From DG towards DQG, one inequality at a time: cyclopropanone (C₃H₄O), (6e, 5o)

The model geometry is C2v, with these bond lengths in Å: C1–O 1.19; C1–C2, C1–C3 1.46; C2–C3 1.54; C2–H1, C2–H2, C3–H3, C3–H4 1.08. Angle: H1–C2–C3 118°. Dihedrals: C1–C2–C3–H3 −108°, O–C1–C2–C3 180°. H is the Coulomb Hamiltonian of 6 electrons in the 5 natural orbitals of a ¹A₁ CASSCF/def2-SVP solution, with 12 inner orbitals (6 a₁, 1 a₂, 1 b₁, 4 b₂) kept full. This finite model is defined by its integrals in double precision, and its lower bounds say nothing about the continuum.

Orbitals (C2v labels; main atomic weights):
1 (a₁): on O; O 2s 82%, O 2p 9%
2 (a₁): σ(C1–O); O 2p 65%, C1 2p 21%
3 (b₁): π(C1–O); O 2p 65%, C1 2p 34%
4 (b₁): π*(C1–O); C1 2p 59%, O 2p 33%
5 (a₁): σ*(C1–O); C1 2s 29%, C1 2p 22%, O 2p 22%, non-valence 11%

The determinant Φ with occupations |22200⟩ lies at −190.5799 hartree. E is H's lowest singlet eigenvalue, in millihartree (mEh) from there, and −E will be called the correlation energy. Starting from the DG lower bound, how much does each short violated inequality of type Q buy?

Energy bounds are rounded outwards (lower ones down, upper ones up). The gaps and percentages that follow come from the printed numbers.

⟨H⟩ is linear in the one- and two-electron density matrices (the moments), so its minimum under conditions that every state obeys is a lower bound, here certified in interval arithmetic. The minimizing moments are called the optimum. With annihilators a, occupations n = a†a and their total N, ⟨B†B⟩ ≥ 0 for any linear combination B of monomials aa (D), a†a† (Q) or a†a (G). The moments are spin-invariant, and obey the sum rules ⟨X(N − 6)⟩ = ⟨XS_z⟩ = 0 for X = 1 or a†a.

Full CI (28 ¹A₁ functions) gives a state Ψ with the leading weights |22200⟩ 0.961, |22020⟩ 0.023, |21111⟩ 0.011, |20202⟩ 0.0035, |02220⟩ 0.00058, |12111⟩ 0.00034 and occupations 1.998, 1.981, 1.942, 0.060, 0.020. Ψ proves E ≤ −73.47 and is numerically exact, so a lower bound's gap to that is its own slack. DG gives E ≥ −81.61, a gap of 11% of the correlation energy, and DQG gives E ≥ −75.57 (2.9%, in 0.1 s). Each step below finds a few monomials that expose a violation in the last optimum, imposes the condition on all their combinations (a small block of its matrix), and minimizes again. Progress is given as a share of the way from DG to DQG. Moments are uncertified, and those of the DG optimum include the occupations 1.995, 1.978, 1.934, 0.068, 0.025.

Step 1. The optimum violates Q on orbitals 1 [on O], 3 [π(C1–O)] and 4 [π*(C1–O)]. Take B₁ = a†₄↑a†₄↓, B₂ = a†₃↑a†₃↓ and B₃ = a†₁↑a†₁↓.
rounded mean of | Ψ | DG
B₁†B₁ = (1−n₄↑)(1−n₄↓) = 1 − n₄↑ − n₄↓ + n₄↑n₄↓ | 0.965 | 0.962
B₂†B₂ = (1−n₃↑)(1−n₃↓) = 1 − n₃↑ − n₃↓ + n₃↑n₃↓ | 0.023 | 0.029
B₃†B₃ = (1−n₁↑)(1−n₁↓) = 1 − n₁↑ − n₁↓ + n₁↑n₁↓ | 0.001 | 0.002
B₁†B₂ = a₄↓a₄↑a†₃↑a†₃↓ = a†₃↑a†₃↓a₄↓a₄↑ | −0.149 | −0.159
B₁†B₃ = a₄↓a₄↑a†₁↑a†₁↓ = a†₁↑a†₁↓a₄↓a₄↑ | −0.024 | −0.051
B₂†B₃ = a₃↓a₃↑a†₁↑a†₁↓ = a†₁↑a†₁↓a₃↓a₃↑ | 0.004 | −0.002
For B = B₁ + 3B₂ + 4B₃, the last column gives ⟨B†B⟩ = 0.962 + 9×0.029 + 16×0.002 − 6×0.159 − 8×0.051 − 24×0.002 = −0.155, against 0.198 in Ψ. Then E ≥ −79.69, up by 1.92, and 32% of the way.

Step 2. The optimum violates Q on orbitals 1 [on O], 2 [σ(C1–O)] and 5 [σ*(C1–O)]. Take B₁ = a†₅↑a†₅↓, B₂ = a†₂↑a†₂↓ and B₃ = a†₁↑a†₁↓.
rounded mean of | Ψ | after step 1
B₁†B₁ = (1−n₅↑)(1−n₅↓) = 1 − n₅↑ − n₅↓ + n₅↑n₅↓ | 0.9846 | 0.9833
B₂†B₂ = (1−n₂↑)(1−n₂↓) = 1 − n₂↑ − n₂↓ + n₂↑n₂↓ | 0.0041 | 0.0052
B₃†B₃ = (1−n₁↑)(1−n₁↓) = 1 − n₁↑ − n₁↓ + n₁↑n₁↓ | 0.0007 | 0.0020
B₁†B₂ = a₅↓a₅↑a†₂↑a†₂↓ = a†₂↑a†₂↓a₅↓a₅↑ | −0.0609 | −0.0731
B₁†B₃ = a₅↓a₅↑a†₁↑a†₁↓ = a†₁↑a†₁↓a₅↓a₅↑ | −0.0109 | −0.0388
B₂†B₃ = a₂↓a₂↑a†₁↑a†₁↓ = a†₁↑a†₁↓a₂↓a₂↑ | 0.0010 | −0.0014
For B = B₁ + 6B₂ + 6B₃, the last column gives ⟨B†B⟩ = 0.9833 + 36×0.0052 + 36×0.0020 − 12×0.0731 − 12×0.0388 − 72×0.0014 = −0.2011, against 0.3678 in Ψ. Then E ≥ −78.98, up by 0.71, and 44% of the way.

Step 3. The optimum violates Q on orbitals 1 [on O], 3 [π(C1–O)] and 4 [π*(C1–O)]. Take B₁ = a†₃↑a†₄↓ and B₂ = a†₁↑a†₁↓.
rounded mean of | Ψ | after step 2
B₁†B₁ = (1−n₃↑)(1−n₄↓) = 1 − n₃↑ − n₄↓ + n₃↑n₄↓ | 0.0054 | 0.0036
B₂†B₂ = (1−n₁↑)(1−n₁↓) = 1 − n₁↑ − n₁↓ + n₁↑n₁↓ | 0.0007 | 0.0020
B₁†B₂ = a₄↓a₃↑a†₁↑a†₁↓ = a†₁↑a†₁↓a₄↓a₃↑ | 0.0003 | 0.0047
In the last column the cross term's size exceeds the Cauchy–Schwarz limit √(0.0036×0.0020) = 0.0027. For B = B₁ − B₂, ⟨B†B⟩ = 0.0036 + 0.0020 − 2×0.0047 = −0.0038, against 0.0055 in Ψ. Then E ≥ −78.88, up by 0.10, and 45% of the way.

Step 4. The optimum violates Q on orbitals 1 [on O], 2 [σ(C1–O)], 3 [π(C1–O)], 4 [π*(C1–O)] and 5 [σ*(C1–O)]. Take B₁ = a†₂↑a†₅↓, B₂ = a†₃↑a†₄↓ and B₃ = a†₁↑a†₁↓.
rounded mean of | Ψ | after step 3
B₁†B₁ = (1−n₂↑)(1−n₅↓) = 1 − n₂↑ − n₅↓ + n₂↑n₅↓ | 0.0054 | 0.0042
B₂†B₂ = (1−n₃↑)(1−n₄↓) = 1 − n₃↑ − n₄↓ + n₃↑n₄↓ | 0.0054 | 0.0039
B₃†B₃ = (1−n₁↑)(1−n₁↓) = 1 − n₁↑ − n₁↓ + n₁↑n₁↓ | 0.0007 | 0.0019
B₁†B₂ = a₅↓a₂↑a†₃↑a†₄↓ = a†₃↑a†₄↓a₅↓a₂↑ | 0.0018 | 0.0038
B₁†B₃ = a₅↓a₂↑a†₁↑a†₁↓ = a†₁↑a†₁↓a₅↓a₂↑ | −0.0001 | −0.0017
B₂†B₃ = a₄↓a₃↑a†₁↑a†₁↓ = a†₁↑a†₁↓a₄↓a₃↑ | 0.0003 | 0.0027
For B = B₁ − B₂ + B₃, the last column gives ⟨B†B⟩ = 0.0042 + 0.0039 + 0.0019 − 2×0.0038 − 2×0.0017 − 2×0.0027 = −0.0064, against 0.0071 in Ψ. Then E ≥ −78.54, up by 0.34, and 51% of the way.

Step 5. The optimum violates Q on orbitals 2 [σ(C1–O)] and 5 [σ*(C1–O)]. For B = a†₂↑a†₅↑, B†B = (1−n₂↑)(1−n₅↑) = 1 − n₂↑ − n₅↑ + n₂↑n₅↑ has the mean 0.0006 in Ψ, but −0.0004 in that optimum. Then E ≥ −78.46, up by 0.08, and 52% of the way.

Step 6. The optimum violates Q on orbitals 2 [σ(C1–O)], 3 [π(C1–O)], 4 [π*(C1–O)] and 5 [σ*(C1–O)]. Take B₁ = a†₃↑a†₄↑ and B₂ = a†₂↑a†₅↑.
rounded mean of | Ψ | after step 5
B₁†B₁ = (1−n₃↑)(1−n₄↑) = 1 − n₃↑ − n₄↑ + n₃↑n₄↑ | 0.0007 | 0.0006
B₂†B₂ = (1−n₂↑)(1−n₅↑) = 1 − n₂↑ − n₅↑ + n₂↑n₅↑ | 0.0006 | 0.0000
B₁†B₂ = a₄↑a₃↑a†₂↑a†₅↑ = a†₂↑a†₅↑a₄↑a₃↑ | 0.0005 | 0.0008
In the last column B₂ has a mean square of about zero, which by Cauchy–Schwarz leaves no room for such a cross term. For B = B₁ − B₂, ⟨B†B⟩ = 0.0006 + 0.0000 − 2×0.0008 = −0.0010, against 0.0003 in Ψ. Then E ≥ −78.31, up by 0.15, and 55% of the way.

Step 7. The optimum violates Q on orbitals 2 [σ(C1–O)], 3 [π(C1–O)] and 4 [π*(C1–O)]. Take B₁ = a†₄↑a†₄↓, B₂ = a†₃↑a†₃↓ and B₃ = a†₂↑a†₂↓.
rounded mean of | Ψ | after step 6
B₁†B₁ = (1−n₄↑)(1−n₄↓) = 1 − n₄↑ − n₄↓ + n₄↑n₄↓ | 0.9647 | 0.9635
B₂†B₂ = (1−n₃↑)(1−n₃↓) = 1 − n₃↑ − n₃↓ + n₃↑n₃↓ | 0.0235 | 0.0274
B₃†B₃ = (1−n₂↑)(1−n₂↓) = 1 − n₂↑ − n₂↓ + n₂↑n₂↓ | 0.0041 | 0.0060
B₁†B₂ = a₄↓a₄↑a†₃↑a†₃↓ = a†₃↑a†₃↓a₄↓a₄↑ | −0.1493 | −0.1522
B₁†B₃ = a₄↓a₄↑a†₂↑a†₂↓ = a†₂↑a†₂↓a₄↓a₄↑ | −0.0152 | −0.0366
B₂†B₃ = a₃↓a₃↑a†₂↑a†₂↓ = a†₂↑a†₂↓a₃↓a₃↑ | 0.0032 | 0.0009
For B = B₁ + 5B₂ + 4B₃, the last column gives ⟨B†B⟩ = 0.9635 + 25×0.0274 + 16×0.0060 − 10×0.1522 − 8×0.0366 + 40×0.0009 = −0.0343, against 0.1312 in Ψ. Then E ≥ −78.30, up by 0.01, and 55% of the way.

Step 8. The optimum violates Q on orbitals 1 [on O], 2 [σ(C1–O)], 3 [π(C1–O)], 4 [π*(C1–O)] and 5 [σ*(C1–O)]. Take B₁ = a†₃↓a†₅↑, B₂ = a†₂↑a†₄↓ and B₃ = a†₁↑a†₄↓.
rounded mean of | Ψ | after step 7
B₁†B₁ = (1−n₃↓)(1−n₅↑) = 1 − n₃↓ − n₅↑ + n₃↓n₅↑ | 0.0250 | 0.0259
B₂†B₂ = (1−n₂↑)(1−n₄↓) = 1 − n₂↑ − n₄↓ + n₂↑n₄↓ | 0.0055 | 0.0049
B₃†B₃ = (1−n₁↑)(1−n₄↓) = 1 − n₁↑ − n₄↓ + n₁↑n₄↓ | 0.0003 | −0.0001
B₁†B₂ = a₅↑a₃↓a†₂↑a†₄↓ = a†₂↑a†₄↓a₅↑a₃↓ | 0.0084 | 0.0100
B₁†B₃ = a₅↑a₃↓a†₁↑a†₄↓ = a†₁↑a†₄↓a₅↑a₃↓ | 0.0011 | 0.0019
B₂†B₃ = −(1 − n₄↓)a†₁↑a₂↑ | −0.0001 | −0.0004
The last column's −0.0001 for B₃ is already impossible, and the cross terms make it worse. For B = B₁ − 2B₂ − 3B₃, ⟨B†B⟩ = 0.0259 + 4×0.0049 − 9×0.0001 − 4×0.0100 − 6×0.0019 − 12×0.0004 = −0.0116, against 0.0083 in Ψ. Then E ≥ −78.11, up by 0.19, and 58% of the way.

Step 9. The optimum violates Q on orbitals 1 [on O], 3 [π(C1–O)], 4 [π*(C1–O)] and 5 [σ*(C1–O)]. Take B₁ = a†₄↑a†₅↓ and B₂ = a†₁↑a†₃↓.
rounded mean of | Ψ | after step 8
B₁†B₁ = (1−n₄↑)(1−n₅↓) = 1 − n₄↑ − n₅↓ + n₄↑n₅↓ | 0.96469 | 0.96265
B₂†B₂ = (1−n₁↑)(1−n₃↓) = 1 − n₁↑ − n₃↓ + n₁↑n₃↓ | 0.00012 | 0.00003
B₁†B₂ = a₅↓a₄↑a†₁↑a†₃↓ = a†₁↑a†₃↓a₅↓a₄↑ | −0.01005 | −0.01736
In the last column the cross term's size exceeds the Cauchy–Schwarz limit √(0.96265×0.00003) = 0.00537. For B = B₁ + 35B₂, ⟨B†B⟩ = 0.96265 + 1225×0.00003 − 70×0.01736 = −0.21580, against 0.40819 in Ψ. Then E ≥ −78.09, up by 0.02, and 58% of the way.

Step 10. The optimum violates Q on orbitals 1 [on O], 2 [σ(C1–O)] and 5 [σ*(C1–O)]. Take B₁ = a†₁↑a†₅↑ and B₂ = a†₂↑a†₅↑.
rounded mean of | Ψ | after step 9
B₁†B₁ = (1−n₁↑)(1−n₅↑) = 1 − n₁↑ − n₅↑ + n₁↑n₅↑ | 0.00074 | 0.00065
B₂†B₂ = (1−n₂↑)(1−n₅↑) = 1 − n₂↑ − n₅↑ + n₂↑n₅↑ | 0.00063 | 0.00024
B₁†B₂ = −(1 − n₅↑)a†₂↑a₁↑ | 0.00009 | 0.00069
In the last column the cross term's size exceeds the Cauchy–Schwarz limit √(0.00065×0.00024) = 0.00039. For B = B₁ − B₂, ⟨B†B⟩ = 0.00065 + 0.00024 − 2×0.00069 = −0.00049, against 0.00119 in Ψ. Then E ≥ −78.03, up by 0.06, and 59% of the way.

Some later steps, taken in the same way:
step | type | the block's lowest eigenvalue | E ≥ | of the way | gap over −E
15 | Q | −0.00022 | −77.43 | 69% | 5.4%
20 | Q | −0.000037 | −77.39 | 70% | 5.3%
22 | Q | −0.000009 | −77.39 | 70% | 5.3%

At step 10, withdrawing the block of step 1, 2, 3, 4, 5, 6, 7, 8, 9 or 10 would cost 1.98, 0.56, under 0.01, 0.19, under 0.01, 0.24, 0.07, 0.23, 0.04 or 0.06 mEh. After step 22 the search finds nothing more to add. After step 22, the whole matrix still has an eigenvalue of −0.0058 in Q.